Ising model on the honeycomb lattice, with J₁, J₃, J₄, J₅, J₆ and h

The infinite honeycomb lattice consists of the integer points (x, y) with x − y not divisible by 3, with metric R² = x² + xy + y². Each site has a spin σ = ±1, and H = Σ J σᵢσⱼ − Σ h σᵢ, counting each pair once, with couplings labelled by symmetry class.

class | R² | example | pairs per site
1 | 1 | (1,0) to (0,1) | 3/2
3 | 4 | (−1,0) to (1,0) | 3/2
4 | 7 | (−2,0) to (0,1) | 3
5 | 9 | (−2,0) to (1,0) | 3
6 | 12 | (−2,0) to (0,2) | 3

Bound the ground-state energy per site, E₀, for (J₁, J₃, J₄, J₅, J₆, h) = (6, 1, −1, 2, −1, 1), (4, 1, −1, 1, 1, 1) and (−6, 3, 1, −1, 2, 4).

With spatial averages M = ⟨σ⟩ and C = ⟨σᵢσⱼ⟩, the energy per site is E = (3/2)J₁C₁ + (3/2)J₃C₃ + 3J₄C₄ + 3J₅C₅ + 3J₆C₆ − hM. An inequality that holds in every state of a small cluster can be averaged over all the cluster's symmetry images. That makes it a linear constraint on these moments in any configuration, periodic or not. Below, a, b, c, … are the values on a cluster's sites, in order, and brackets give the classes of their pairs. Each step adds a constraint that the last optimum violates, and minimizes E again. The steps were picked from a wider search, with the final certificate known.

For (6, 1, −1, 2, −1, 1), E = −M + 9C₁ + (3/2)C₃ − 3C₄ + 6C₅ − 3C₆. Term by term, E ≥ −47/2 at the moments (M, C₁, C₃, C₄, C₅, C₆) = (1, −1, −1, 1, −1, 1).
On the pair a (1,0), b (0,1) [in class 1], L₁ = ⟨(1−a)(1−b)⟩ = 1 − 2M + C₁ ≥ 0. It was −2 at the last optimum; now linear programming gives E ≥ −45/2 at (0, −1, −1, 1, −1, 1).
On the triangle a (0,−2), b (1,0), c (2,0) [bc in class 1; ab in 4; ac in 6], ⟨(b+c−a)²⟩ = 3 + 2C₁ − 2C₄ − 2C₆ ≥ 1, as the sum is odd, so L₂ = 1 + C₁ − C₄ − C₆ ≥ 0. It was −2; now E ≥ −33/2 at (0, −1, −1, 1, −1, −1).
On (0,1), (3,1), (0,4) [all pairs in class 5], (a+b+c)² ≥ 1 gives L₃ = 1 + 3C₅ ≥ 0. It was −2; now E ≥ −25/2 at (0, −1, −1, 1, −1/3, −1).
On (−1,0), (1,0), (2,0) [bc in 1; ab in 3; ac in 5], (a+b+c)² ≥ 1 gives L₄ = 1 + C₁ + C₃ + C₅ ≥ 0. It was −4/3; now E ≥ −21/2 at (0, −1, 1/3, 1, −1/3, −1).
On a (−2,0), b (−1,0), c (1,0), d (0,1), e (0,2) [ab, cd, de in 1; bd, ce in a further class 2, with R² = 3; bc in 3; ad, be in 4; ac in 5; ae in 6], ⟨(c+d+e−a−b)²⟩ = 5 + 6C₁ − 2C₃ − 4C₄ − 2C₅ − 2C₆ ≥ 1, so L₅ = 2 + 3C₁ − C₃ − 2C₄ − C₅ − C₆ ≥ 0. It was −2, but (0, −1, 1/3, −1, −1/3, 1) still reaches −21/2.
On a (0,−1), b (−2,0), c (−1,0), d (1,0), e (0,1), f (−3,2), g (0,2), add these lines, whose means follow the arrows:
  ac + bc + de + eg → 4C₁
  ae + cd → 2C₃
  af + ag + bd + fg → 4C₅
  −(bg + df) → −2C₆
  ce − bf → 0, in class 2
Over 2⁷ states the least sum is −4, so L₆ = 2 + 2C₁ + C₃ + 2C₅ − C₆ ≥ 0. It was −4/3; now E ≥ −157/18 at (2/9, −5/9, −1/9, 1/3, −1/3, 1/9).
On a (1,0), b (2,0), c (−1,1), d (0,1), e (2,1), f (0,2), g (1,2), add:
  −(a + b + d + e + f + g) → −6M
  6cd + ab + ad + be + df + eg + fg → 12C₁
  ag + bf + de → 3C₃
  −3(bc + cg) → −6C₄
  ae + af + bg + ef − 2(bd + dg) → 0, in class 2
Over 2⁷ states the least sum is −9, so L₇ = 3 − 2M + 4C₁ + C₃ − 2C₄ ≥ 0. It was −4/9; now E ≥ −17/2 at (2/9, −5/9, 1/27, 5/27, −1/3, 7/27).
The certificate is E + 17/2 = L₃ + L₅ + 2L₆ + (1/2)L₇, in which no term is negative. From above, a search of periodic cells suggests σ = −1 only at (−1,0), (1,0), (5,0), (0,1), (3,1), (5,1), (1,2), (0,5), (1,5), with periods (3,3), (−3,6) (18-site 3×3 cell). Per cell 21 of 27, 15 of 27, 18 of 54, 36 of 54 and 24 of 54 pairs are antiparallel, and the moments are (0, −5/9, −1/9, 1/3, −1/3, 1/9), so E₀ = −17/2.
Relative to the ordering energy (a uniformly random configuration’s energy minus this one’s), 17/2, the gap went 176%, 165%, 94%, 47%, 24%, 24%, 2.6%, 0, and dropping one constraint reopens it to 24% (L₃), 16% (L₅), 24% (L₆) or 2.6% (L₇). The simpler choice of σ = −1 only at (0,−1), (2,0), (−1,1), (0,1), (1,2), (1,3), with periods (3,−3), (3,3) (12-site cell) has moments (0, −5/9, −1/9, 1/3, −1/3, −1/3), so the certificate's nonzero terms are L₅ = 4/9 and L₆ = 4/9, and it lies 4/9 + 2·(4/9) = 4/3 above the lower bound.

For (4, 1, −1, 1, 1, 1), E = −M + 6C₁ + (3/2)C₃ − 3C₄ + 3C₅ + 3C₆. With L₁ to L₇, E ≥ −29/3 at (−7/12, −1/2, −1/6, 1, −1/3, −1).
On (1,−1), (−2,0), (0,2) [ab, ac in 4; bc in 6], (b+c−a)² ≥ 1 gives L₈ = 1 − 2C₄ + C₆ ≥ 0. It was −2; now E ≥ −55/6 at (−1/3, −1, 1/3, 0, −1/3, −1).
On (2,−2), (−2,0), (0,2) [all pairs in class 6], (a+b+c)² ≥ 1 gives L₉ = 1 + 3C₆ ≥ 0. It was −2; now E ≥ −41/6 at (−1/6, −2/3, 0, 1/3, −1/3, −1/3).
On the parallelogram a (2,0), b (−1,1), c (0,1), d (1,0) [bc, cd, da in 1; ab in 4], one of a = b, b ≠ c, c ≠ d, d ≠ a must fail. Their failure rates obey (1 − C₄)/2 + 3(1 + C₁)/2 ≥ 1, or L₁₀ = 2 + 3C₁ − C₄ ≥ 0. It was −1/3; now E ≥ −13/2 at (0, −5/9, −1/9, 1/3, −1/3, −1/3).
The certificate is E + 13/2 = (2/3)L₃ + L₄ + (1/2)L₇ + (1/2)L₈ + (5/6)L₉ + L₁₀. Take σ = −1 only at (0,−1), (2,0), (−1,1), (0,1), (1,2), (1,3), with periods (3,−3), (3,3) (12-site cell). Per cell 14 of 18, 10 of 18, 12 of 36, 24 of 36 and 24 of 36 pairs are antiparallel, which matches the optimum, so E₀ = −13/2.
Relative to the ordering energy, 13/2, the gap went 49%, 41%, 5.1%, 0, and dropping one constraint reopens it to 14% (L₃), 6.8% (L₄), 3.4% (L₇), 10% (L₈), 26% (L₉) or 5.1% (L₁₀). For general couplings the multipliers are (6J₅ + h − 3J₃)/6 on L₃, (3J₃ − h)/2 on L₄, h/2 on L₇, (J₃ − J₁ − 6J₄ − h)/4 on L₈, (J₁ − J₃ + 6J₄ + 12J₆ + h)/12 on L₉ and (J₁ − J₃ − h)/2 on L₁₀. Varying h alone, the proof holds for 0 ≤ h ≤ 3.

For (−6, 3, 1, −1, 2, 4), E = −4M − 9C₁ + (9/2)C₃ + 3C₄ − 3C₅ + 6C₆. With L₁ to L₁₀, E ≥ −51/2 at (1, 1, −1, −1, 1, −1/3).
On (−2,0), (0,2) [in class 6], L₁₁ = ⟨(1−a)(1−b)⟩ = 1 − 2M + C₆ ≥ 0. It was −4/3; now E ≥ −137/6 at (1/3, 1, −1, −1, 1, −1/3).
On the sites of L₄, (a+b−c)² ≥ 1 gives L₁₂ = 1 − C₁ + C₃ − C₅ ≥ 0. It was −2; now E ≥ −95/6 at (1/3, 1, −1/3, −1, −1/3, −1/3).
On the sites of L₈, (a+b+c)² ≥ 1 gives L₁₃ = 1 + 2C₄ + C₆ ≥ 0. It was −4/3; now E ≥ −83/6 at (1/3, 1, −1/3, −1/3, −1/3, −1/3).
On the centred triangle a (3,−2), b (−1,0), c (1,0), d (1,2) [ac, bc, cd in 3; ab, ad, bd in 6], ⟨(a+b+c+d−1)²⟩ = 5 − 8M + 6C₃ + 6C₆ ≥ 1, so L₁₄ = 2 − 4M + 3C₃ + 3C₆ ≥ 0. It was −4/3; now E ≥ −79/6 at (1/3, 1, 1/9, −1/3, 1/9, −1/3).
On a (2,−2), b (1,−1), c (−2,0), d (−1,0), e (1,0), f (0,1), g (0,2), add:
  −(ab + fg) − 2cd − 3(be + ef) → −10C₁
  2de → 2C₃
  2(bc + cf) → 4C₄
  −2ce → −2C₅
  2bf + ae + eg − 2(bd + df) → 0, in class 2
Over 2⁷ states the least sum is −6, so L₁₅ = 3 − 5C₁ + C₃ + 2C₄ − C₅ ≥ 0. It was −8/3; now E ≥ −55/6 at (1/3, 2/3, 1/9, 1/3, 4/9, −1/3).
On a (−2,0), b (−1,0), c (1,0), d (−3,1), e (0,1), f (0,2), g (−1,3), add:
  −(ab + ef + fg) − 2(ad + ce) → −7C₁
  bc → C₃
  ae + cg → 2C₄
  −de − 2ac → −3C₅
  af + dg → 2C₆
  bd − be → 0, in class 2
  2cd − (ag + df) → 0, in a further class 7, with R² = 13
Over 2⁷ states the least sum is −5, so L₁₆ = 5 − 7C₁ + C₃ + 2C₄ − 3C₅ + 2C₆ ≥ 0. It was −8/9; now E ≥ −17/2 at (1/3, 7/9, 1/9, 1/3, −1/9, −1/3).
The certificate is E + 17/2 = (1/2)L₉ + L₁₄ + (3/4)L₁₅ + (3/4)L₁₆. Take σ = −1 only where x + y ≡ 0, 1 mod 6 (12-site cell). Per cell 4 of 18, 8 of 18, 20 of 36, 16 of 36 and 24 of 36 pairs are antiparallel, and the moments are (1/3, 5/9, 1/9, −1/9, 1/9, −1/3), so E₀ = −17/2.
Relative to the ordering energy, 17/2, the gap went 200%, 169%, 86%, 63%, 55%, 7.8%, 0, and dropping one constraint reopens it to 9.8% (L₉), 27% (L₁₄), 7.8% (L₁₅) or 7.8% (L₁₆). The simpler choice of σ = −1 only where x − y ≡ 1, 2, 4, 5 mod 12 (8-site cell) has moments (0, 2/3, 0, 0, −1/3, −1/3), so the certificate's nonzero terms are L₁₄ = 1 and L₁₆ = 2/3, and it lies 1 + (3/4)·(2/3) = 3/2 above the lower bound.

The searches whose results were kept took 2 s.